9 repelling beads joined by 11 springs into two beads bridged by strands of 2, 2, 3 and 4 springs

Classical beads a to i move in three dimensions. Each of the springs ab, ad, af, ai, bc, cd, ce, cg, ef, gh, hi has the energy r²/2, and each of the 36 pairs of beads adds 1/r², r being their distance. Springs can cross. Enclose the lowest energy E₀.

Bounds are rounded outwards (lower ones down, upper ones up), the best c down, and energies in other dimensions up. Unless stated otherwise, gaps come from the printed bounds.

For any w > 0, 1/r² ≥ m(w) − wr²/2 with m = √(2w), and equality at w = 2/r⁴. Giving each pair a weight w leaves Σ m(w) plus a quadratic form in the positions, with the matrix Ω = L − L(w), where L is the springs' graph Laplacian and L(w) that of the weights. So Ω ⪰ 0 proves E₀ ≥ Σ m(w).

Equal weights. The degrees are 4, 2, 4, 2, 2, 2, 2, 2, 2, and det(λ − L) = λ(λ − 2)(λ³ − 9λ² + 24λ − 19)(λ⁴ − 11λ³ + 38λ² − 47λ + 18). Its lowest nonzero root, 0.7228, must cover the eigenvalue 9w of L(w), so w = 0.08031 (rounded down) and E₀ ≥ 14.42.

Paths. There are 11, 17, 8 pairs at graph distances D = 1, 2, 3. Try w = c/D⁴. By Cauchy–Schwarz a pair's r² is at most D times the sum of r² along a shortest path, so it loads each spring there by c/D³, shared equally among such paths. The loads, divided by c, are
ai cg: 1 + 4/8 + 4/27 = 1.6481
af ce: 1 + 4/8 + 2/27 = 1.5741
ab ad bc cd: 1 + 3/8 + (7/6)/27 = 1.4182
gh hi: 1 + 2/8 + (8/3)/27 = 1.3488
ef: 1 + 2/8 + 2/27 = 1.3241
Loads up to 1 keep Ω ⪰ 0, so c ≈ 0.607. The unrounded c gives m ≈ 1.1016, 0.2754, 0.1224 and E₀ ≥ 17.77. Testing Ω directly allows c = 0.7157, for 19.30.

Free weights. E is convex in the Gram matrix of the beads, so its minimum in 8 dimensions is easy to find, and its unrounded distances give the best w, here rounded down.
pairs | D | r | w | m | r in 3D
ab ad bc cd | 1 | 1.367 | 0.573 | 1.0705 | 1.35
af ce | 1 | 1.420 | 0.491 | 0.9910 | 1.44
ai cg | 1 | 1.450 | 0.452 | 0.9508 | 1.46
ef | 1 | 1.317 | 0.665 | 1.1533 | 1.34
gh hi | 1 | 1.336 | 0.627 | 1.1198 | 1.35
ac | 2 | 1.730 | 0.223 | 0.6678 | 1.76
ae cf | 2 | 2.072 | 0.108 | 0.4648 | 2.10
ah ch | 2 | 2.367 | 0.0636 | 0.3567 | 2.38
bd | 2 | 1.723 | 0.226 | 0.6723 | 2.06
be bf de df | 2 | 2.083 | 0.106 | 0.4604 | 1.89
bg bi dg di | 2 | 2.276 | 0.0745 | 0.3860 | 2.08
eg fi | 2 | 2.544 | 0.0477 | 0.3089 | 2.90
gi | 2 | 2.181 | 0.0883 | 0.4202 | 2.22
ag ci | 3 | 2.424 | 0.0579 | 0.3403 | 2.46
bh dh | 3 | 2.691 | 0.0381 | 0.2760 | 2.42
eh fh | 3 | 3.277 | 0.0173 | 0.1860 | 3.70
ei fg | 3 | 3.057 | 0.0228 | 0.2135 | 3.37
Ω has the diagonal 1.459, 0.229, 1.459, 0.229, 0.436, 0.436, 0.555, 0.508, 0.555, and exact elimination finds only the positive pivots 1.46, 0.104, 0.165, 0.005, 0.233, 0.005, 0.006, 0.005. So E₀ ≥ 20.99. Weights of 14 digits (<0.01 s) give 21.01, and with the best of 150 descents in 3D,
21.01 ≤ E₀ ≤ 21.18.

Relative to the upper bound, the gap is 32% with equal weights, 16% with paths, 8.9% with the best c and 0.80% with free weights. The relaxed optimum spans 4 dimensions (numerically), with Σx² = 9.96, 4.74, 2.58, 1.48 along its principal axes. The trial has Σx² = 12.5, 4.90, 2.12. Of the gap, from unrounded values, 0.1% is the quadratic form Ω, and the tangents lose 99.9%, led by the rows of bd (27.0%), be (21.1%) and bg (16.0%). The best energies found in 1D (33.38) and in 2D (22.65) obey the same bound.